Error bounds on the dipole moment μ_z of thiirane

Thiirane, C₂H₄S, has the SMILES C1CS1, whose order numbers its heavy atoms. The conformer taken has these (x, y, z) in Å and their images under x → −x and y → −y: C1 (0, −0.75, 0.06), S3 (0, 0, −1.56), H on C1 (−0.91, −1.25, 0.36). Ĥ is the Coulomb Hamiltonian of 10 electrons (22 more are frozen) in 9 orbitals: 7a₁² 1a₂² 4b₂² 8a₁² 3b₁² of Hartree–Fock (RHF) in cc-pVDZ, and the span of their 4 most occupied MP2 natural virtuals. Its rounded integrals define a finite-basis problem, not the continuum one. Energies are in mEh, with totals counted from E(RHF) = −475.570 Eh. The Fock levels are 7a₁ −606, 1a₂ −542 (52% on H), 4b₂ −438 (55% on S3), 8a₁ −434 (38% on S3), 3b₁ −345 (92% on S3), 5b₂ 257 (41% on S3), 9a₁ 419, 6b₂ 580 and 4b₁ 661. Percentages are uncertified weights of orbitals on atoms (all H together) and, below, of vectors in excitations i → a of the RHF determinant (only the largest are listed).

ψ is the lowest of 1374 ¹A₁ states (in C₂v), and A is the dipole moment μ_z, Σqz over all charges q, about the centre of nuclear charge (in D). Operators are projected on these states. Enclose ⟨A⟩ in ψ from the means E, a and standard deviations σ, Δ of Ĥ, A in trial states φ: the normalized Møller–Plesset wavefunctions through a given order. A sharp floor under the second level may be used. Bounds are rounded outwards. Widths are taken from the printed bounds; other table entries, intermediate steps and diagnostics use unrounded values.

As an exception, ratios quoted in the text come from the printed numbers. Bounds on sin θ and the margin after ± are rounded up, and the worst-case cos θ down.

The one-electron matrix of A has the rounded eigenvalues −4.45, −4.23, −3.9, −1.84, −1.1, 0.12, 4.48, 5.17, 5.52, and the frozen electrons add 6.76. Filling the unrounded ones from either end with 5 pairs gives A₋ = −24.3 ≤ A ≤ A₊ = 35.2. Shell by shell, RHF gives 6.755 (frozen electrons) − 2×1.521 (7a₁) − 2×4.447 (1a₂) + 2×0.436 (4b₂) − 2×0.139 (8a₁) + 2×3.306 (3b₁) ≈ 2.03. The determinant's Δ² = 2×3.39² (4b₂ → 5b₂) + 2×3.17² (8a₁ → 9a₁) + 2×2.44² (3b₁ → 4b₁) + 2×1.40² (7a₁ → 9a₁) ≈ 7.7², and its σ² = 304² is 12% 4b₂ 8a₁ → 5b₂ 9a₁, 10% 7a₁ 8a₁ → 5b₂ 6b₂ and 9.9% 8a₁ 3b₁ → 9a₁ 4b₁. The second ¹A₁ level (79% 4b₂ → 5b₂), rounded down, is β = 375. A verified Cholesky factorization of Ĥ − β plus a rank-one term proves that only ψ lies below it (this step needs the whole matrix, and is not timed below).

Write ψ = φ cos θ + χ sin θ, with χ ⊥ φ. Any admixture of levels above β adds to the spread of φ's energy, so (Temple, Eckart) tan θ ≤ σ/(β − E), which for order 1 is 84.15/(375 + 59.8): at worst, sin θ = 0.190 and cos θ = 0.9817. If B ⪰ 0 has mean b in φ, Cauchy–Schwarz gives ⟨B⟩ ≥ ⟨ψ|B|φ⟩²/b ≥ (b cos θ − Δ sin θ)²/b for a positive bracket (Weinhold). Here a = 2.04 and Δ = 6.466. For B = A + 24.3 the bracket is 26.34×0.9817 − 6.466×0.190 = 24.63, so ⟨A⟩ ≥ −24.3 + 24.63²/26.34 ≈ −1.3. For B = 35.2 − A the bracket is 33.16×0.9817 − 6.466×0.190 = 31.32, so ⟨A⟩ ≤ 35.2 − 31.32²/33.16 ≈ 6. Without Δ, the bound a ± (A₊ − A₋) sin θ = 2.04 ± 11.4 is 3.3 times as wide.

The same steps for each trial state, with the milliseconds taken to find it, give:
φ | dimension | ms | E | σ | a | Δ | sin θ ≤ | lower | upper
RHF | 1 | <0.1 | 0.0 | 304 | 2.03 | 7.67 | 0.630 | −15.1 | 22.0
order 1 | 67 | 1 | −59.8 | 84.1 | 2.04 | 6.47 | 0.190 | −1.3 | 5.6
order 2 | 720 | 2 | −63.9 | 30.2 | 2.06 | 6.28 | 0.0686 | 1.0 | 3.1
order 3 | 1328 | 3 | −64.4 | 11.1 | 2.06 | 6.24 | 0.0253 | 1.72 | 2.40
order 4 | 1374 | 4 | −64.4 | 4.25 | 2.06 | 6.23 | 0.00969 | 1.93 | 2.19
order 6 | 1374 | 5 | −64.4 | 0.634 | 2.059 | 6.23 | 0.00145 | 2.040 | 2.077
order 8 | 1374 | 7 | −64.4 | 0.0933 | 2.0586 | 6.23 | 0.000213 | 2.0559 | 2.0613

The RHF value, 2.02611, is first excluded by order 6, and order 8 proves that correlation in this space raises ⟨A⟩ by 0.0297 to 0.0352 D. ⟨A⟩ is positive, as order 2 is the first to prove. The width at order 8 is 17% of 0.0325, the distance from RHF's 2.0261 to the uncertified true 2.0586.

Diagonalization (uncertified) gives E₀ = −64.45 and ⟨A⟩ = 2.05858, and locates the slack. For some of the trial states, the table compares the bound on sin θ that an exact E₀ would allow with the true value, and then shows what the error χ is made of and how much it changes ⟨A⟩:
φ | E − E₀ | Eckart's √((E − E₀)/(β − E₀)) | true sin θ | χ | unsigned cosine of χ and (A − a)φ | linear term, sin 2θ ⟨χ, Aφ⟩ | ⟨A⟩ − a
order 1 | 4.6 | 0.11 | 0.061 | 67% doubles | 0.031 | 0.024 | 0.023
order 2 | 0.56 | 0.036 | 0.021 | 54% doubles | 0.0068 | 0.0018 | 0.0017
order 3 | 0.077 | 0.014 | 0.0080 | 54% doubles | 0.0069 | −0.00069 | −0.00069
order 4 | 0.011 | 0.0051 | 0.0030 | 55% doubles | 0.016 | −0.00059 | −0.00059
order 6 | 0.00025 | 0.00076 | 0.00044 | 56% doubles | 0.031 | −0.00017 | −0.00017

At order 2, the bound on sin θ is 3.3 times the truth: it allows for an error only 439 above E₀, while the root-mean-square excitation is 1410. For order 2, (A − a)φ is 93% singles and χ mainly doubles, and taking the two as parallel overstates the linear term 150-fold.

With order 8's sin θ ≤ 0.000213, other observables are bounded too:
observable | range | RHF | a | Δ | lower | upper
electron repulsion, Σ1/r_ij over pairs of the 10 active electrons (in Eh) | [13.93, 18] | 14.3987 | 14.29256 | 0.362 | 14.29241 | 14.29272
number of promoted electrons, the total occupation of the orbitals that RHF leaves empty | [0, 8] | 0 | 0.09456 | 0.432 | 0.09437 | 0.09475